Bounds on He₄H₂⁸⁺ (line, R = 1.25 bohr) carried over from other molecules

Two electrons move in the continuum around fixed nuclei: He(1), He(2), He(3), He(4), H(1) and H(2) lie on a line in that order, with spacing R, where R = 1.25. In atomic units Ĥ = h₁ + h₂ + 1/r₁₂, with h = −∇²/2 − 2/r_He(1) − 2/r_He(2) − 2/r_He(3) − 2/r_He(4) − 1/r_H(1) − 1/r_H(2). Energies omit the nuclear repulsion, 1/1.25 + 2/1.25 + 3·4/1.25 + 2·2/2.5 + 2·4/2.5 + 2·2/3.75 + 4/3.75 + 2·2/5 + 2/6.25 ≈ 20.053. The point group is C∞v, of whose rotations about the z axis only multiples of 45° are used to sort the states. How well do certified results for other charges and sizes bound the energy E of its lowest singlet and triplet, with no new integral?

Bounds are rounded outwards (lower ones down, upper ones up), with L/κ and its weighted sum rounded down and the cost of missing charge up. Percentages come from the printed numbers.

Let another molecule have the certified lower bound L, and fit on some of these centres when enlarged κ times. Scaling gives κT − ΣZ/r + 1/r₁₂ ≥ L/κ with its charges Z, where T is the kinetic energy. From a library of solved molecules of comparable charge and size, a linear program picks some, with weights w that use no more repulsion than Ĥ has (Σw ≤ 1), and leave a share t = 1 − Σwκ ≥ 0 of T. If charges totalling z are missing once w is rounded down, they and tT are bounded like a hydrogenic atom, which costs z²/t for singlets and 5z²/(8t) for triplets. Then E is at least Σ wL/κ less that cost. Each row names a molecule, its charges and the centres that it is put on, and κ is the first two centres' distance here over that in the molecule (rounded up if irrational).

singlets of diatomics | L | κ | Z at He(1) | Z at He(2) | Z at He(3) | Z at He(4) | Z at H(1) | Z at H(2) | L/κ | w
C₂¹⁰⁺ (6, 6) on He(1), He(2) | −44.857 | 1.25/1.25 = 1 | 6 | 6 | 0 | 0 | 0 | 0 | −44.857 | 11/36
C₂¹⁰⁺ (6, 6) on He(3), He(4) | −44.857 | 1.25/1.25 = 1 | 0 | 0 | 6 | 6 | 0 | 0 | −44.857 | 5/36
N₂¹²⁺ (7, 7) on He(1), He(3) | −57.682 | 2.5/1.5 = 5/3 | 7 | 0 | 7 | 0 | 0 | 0 | −34.610 | 1/42
N₂¹²⁺ (7, 7) on He(2), He(4) | −57.682 | 2.5/1.5 = 5/3 | 0 | 7 | 0 | 7 | 0 | 0 | −34.610 | 1/42
N₂¹²⁺ (7, 7) on He(3), H(1) | −57.682 | 2.5/1.5 = 5/3 | 0 | 0 | 7 | 0 | 7 | 0 | −34.610 | 1/7
N₂¹²⁺ (7, 7) on He(4), H(2) | −57.682 | 2.5/1.5 = 5/3 | 0 | 0 | 0 | 7 | 0 | 7 | −34.610 | 1/7
weighted sum |  | 1 | 2 | 2 | 2 | 2 | 1 | 1 | −31.4732 | 7/9

No charge is missing, so E ≥ −31.4732.

singlets of up to five centres | L | κ | Z at He(1) | Z at He(2) | Z at He(3) | Z at He(4) | Z at H(1) | Z at H(2) | L/κ | w
Be₄¹⁴⁺ (4, 4, 4, 4) on He(1), He(2), He(4), H(1) | −35.017 | 1.25/0.8 = 1.5625 | 4 | 4 | 0 | 4 | 4 | 0 | −22.411 | 0.062
Be₄¹⁴⁺ (4, 4, 4, 4) on He(2), He(3), H(1), H(2) | −35.017 | 1.25/0.8 = 1.5625 | 0 | 4 | 4 | 0 | 4 | 4 | −22.411 | 0.125
LiHe₂H⁶⁺ (3, 1, 2, 2) on He(1), He(2), He(3), He(4) | −12.009 | 1.25/1.25 = 1 | 3 | 1 | 2 | 2 | 0 | 0 | −12.009 | 0.236
LiHe₂H⁶⁺ (3, 1, 2, 2) on He(1), He(2), He(3), He(4) | −9.972 | 1.25/2 = 0.625 | 3 | 1 | 2 | 2 | 0 | 0 | −15.956 | 0.263
Be₄¹⁴⁺ (4, 4, 4, 4) on He(1), He(2), He(3), He(4) | −41.178 | 1.25/0.8 = 1.5625 | 4 | 4 | 4 | 4 | 0 | 0 | −26.354 | 0.062
He₃H₂⁶⁺ (2, 1, 2, 1, 2) on He(2), He(3), He(4), H(1), H(2) | −8.472 | 1.25/1.5 = 5/6 | 0 | 2 | 1 | 2 | 1 | 2 | −10.167 | 0.25
weighted sum |  | 47893/48000 | 1.993 | 1.995 | 1.996 | 1.994 | 0.998 | 1 | −15.3972 | 0.998

With z = 0.007 + 0.005 + 0.004 + 0.006 + 0.002 and t = 107/48000, E ≥ −15.3972 − 0.2584 = −15.6556.

singlets of up to six centres | L | κ | Z at He(1) | Z at He(2) | Z at He(3) | Z at He(4) | Z at H(1) | Z at H(2) | L/κ | w
He₄H⁷⁺ (2, 2, 2, 2, 1) on He(1), He(2), He(3), He(4), H(1) | −12.408 | 1.25/1.25 = 1 | 2 | 2 | 2 | 2 | 1 | 0 | −12.408 | 0.5
He₅H⁹⁺ (2, 2, 2, 2, 1, 2) on He(1), He(2), He(3), He(4), H(1), H(2) | −13.462 | 1.25/1.25 = 1 | 2 | 2 | 2 | 2 | 1 | 2 | −13.462 | 0.5
weighted sum |  | 1 | 2 | 2 | 2 | 2 | 1 | 1 | −12.9350 | 1

No charge is missing, so E ≥ −12.9350. From above, the library's best singlet trial function for this shape, that of He₅H⁹⁺ (2, 2, 2, 2, 1, 2) on He(1), He(2), He(3), He(4), H(1), H(2), with κ = 1, has T ≤ 3.951, 1/r₁₂ ≤ 0.764 and Σ1/r ≥ 1.058 at He(1), 2.266 at He(2), 2.787 at He(3), 1.981 at He(4), 0.886 at H(1) and 0.549 at H(2), so E ≤ 3.951 + (0.764 − 2·1.058 − 2·2.266 − 2·2.787 − 2·1.981 − 0.886 − 0.549) ≤ −12.904.

triplets of diatomics | L | κ | Z at He(1) | Z at He(2) | Z at He(3) | Z at He(4) | Z at H(1) | Z at H(2) | L/κ | w
C₂¹⁰⁺ (6, 6) on He(1), He(2) | −44.837 | 1.25/1.25 = 1 | 6 | 6 | 0 | 0 | 0 | 0 | −44.837 | 11/36
C₂¹⁰⁺ (6, 6) on He(3), He(4) | −44.837 | 1.25/1.25 = 1 | 0 | 0 | 6 | 6 | 0 | 0 | −44.837 | 5/36
N₂¹²⁺ (7, 7) on He(1), He(3) | −57.681 | 2.5/1.5 = 5/3 | 7 | 0 | 7 | 0 | 0 | 0 | −34.609 | 1/42
N₂¹²⁺ (7, 7) on He(2), He(4) | −57.681 | 2.5/1.5 = 5/3 | 0 | 7 | 0 | 7 | 0 | 0 | −34.609 | 1/42
N₂¹²⁺ (7, 7) on He(3), H(1) | −57.681 | 2.5/1.5 = 5/3 | 0 | 0 | 7 | 0 | 7 | 0 | −34.609 | 1/7
N₂¹²⁺ (7, 7) on He(4), H(2) | −57.681 | 2.5/1.5 = 5/3 | 0 | 0 | 0 | 7 | 0 | 7 | −34.609 | 1/7
weighted sum |  | 1 | 2 | 2 | 2 | 2 | 1 | 1 | −31.4639 | 7/9

No charge is missing, so E ≥ −31.4639.

triplets of up to five centres | L | κ | Z at He(1) | Z at He(2) | Z at He(3) | Z at He(4) | Z at H(1) | Z at H(2) | L/κ | w
Be₄¹⁴⁺ (4, 4, 4, 4) on He(1), He(2), He(4), H(1) | −35.015 | 1.25/0.8 = 1.5625 | 4 | 4 | 0 | 4 | 4 | 0 | −22.410 | 0.039
Be₄¹⁴⁺ (4, 4, 4, 4) on He(2), He(3), H(1), H(2) | −35.015 | 1.25/0.8 = 1.5625 | 0 | 4 | 4 | 0 | 4 | 4 | −22.410 | 0.079
LiHe₂H⁶⁺ (3, 1, 2, 2) on He(1), He(2), He(3), He(4) | −9.888 | 1.25/2 = 0.625 | 3 | 1 | 2 | 2 | 0 | 0 | −15.821 | 0.317
Be₄¹⁴⁺ (4, 4, 4, 4) on He(1), He(2), He(3), He(4) | −39.963 | 1.25/0.8 = 1.5625 | 4 | 4 | 4 | 4 | 0 | 0 | −25.577 | 0.13
He₃H₂⁶⁺ (2, 1, 2, 1, 2) on He(1), He(2), He(3), He(4), H(1) | −8.359 | 1.25/1.5 = 5/6 | 2 | 1 | 2 | 1 | 2 | 0 | −10.031 | 0.121
He₃H₂⁶⁺ (2, 1, 2, 1, 2) on He(2), He(3), He(4), H(1), H(2) | −8.359 | 1.25/1.5 = 5/6 | 0 | 2 | 1 | 2 | 1 | 2 | −10.031 | 0.28
Be₂⁶⁺ (4, 4) on He(1), H(2) | −18.805 | 6.25/2.5 = 2.5 | 4 | 0 | 0 | 0 | 0 | 4 | −7.522 | 0.03
weighted sum |  | 191/192 | 1.989 | 1.99 | 1.992 | 1.991 | 0.994 | 0.996 | −15.2328 | 0.996

With z = 0.011 + 0.01 + 0.008 + 0.009 + 0.006 + 0.004 and t = 1/192, E ≥ −15.2328 − 0.2765 = −15.5093.

triplets of up to six centres | L | κ | Z at He(1) | Z at He(2) | Z at He(3) | Z at He(4) | Z at H(1) | Z at H(2) | L/κ | w
He₄H⁷⁺ (2, 2, 2, 2, 1) on He(1), He(2), He(3), He(4), H(1) | −12.081 | 1.25/1.25 = 1 | 2 | 2 | 2 | 2 | 1 | 0 | −12.081 | 0.5
He₅H⁹⁺ (2, 2, 2, 2, 1, 2) on He(1), He(2), He(3), He(4), H(1), H(2) | −13.169 | 1.25/1.25 = 1 | 2 | 2 | 2 | 2 | 1 | 2 | −13.169 | 0.5
weighted sum |  | 1 | 2 | 2 | 2 | 2 | 1 | 1 | −12.6250 | 1

No charge is missing, so E ≥ −12.6250. From above, the library's best triplet trial function for this shape, that of He₅H⁹⁺ (2, 2, 2, 2, 1, 2) on He(1), He(2), He(3), He(4), H(1), H(2), with κ = 1, has T ≤ 4.433, 1/r₁₂ ≤ 0.509 and Σ1/r ≥ 1.212 at He(1), 2.374 at He(2), 2.248 at He(3), 2.170 at He(4), 0.956 at H(1) and 0.567 at H(2), so E ≤ 4.433 + (0.509 − 2·1.212 − 2·2.374 − 2·2.248 − 2·2.170 − 0.956 − 0.567) ≤ −12.589.

Solving this system directly shows the losses. In brackets is each bound's distance from the direct upper bound, relative to the ionization energy (the ion's ground energy, from a separate trial function, less this level's upper bound: −6.921 + 12.922 = 6.001 for ¹Σ⁺, −6.921 + 12.612 = 5.691 for ³Σ⁺):

spin | direct enclosure | direct, without electron repulsion | carried lower bounds | carried upper bound
singlet | [−12.92419, −12.92208] | −13.910 (16%) | −31.4732 (309%), −15.6556 (46%), −12.9350 (0.22%) | −12.904 (0.30%)
triplet | [−12.61375, −12.61231] | −13.227 (11%) | −31.4639 (331%), −15.5093 (51%), −12.6250 (0.22%) | −12.589 (0.41%)

The carried bounds alone put the triplet at least 0.2790 above the singlet.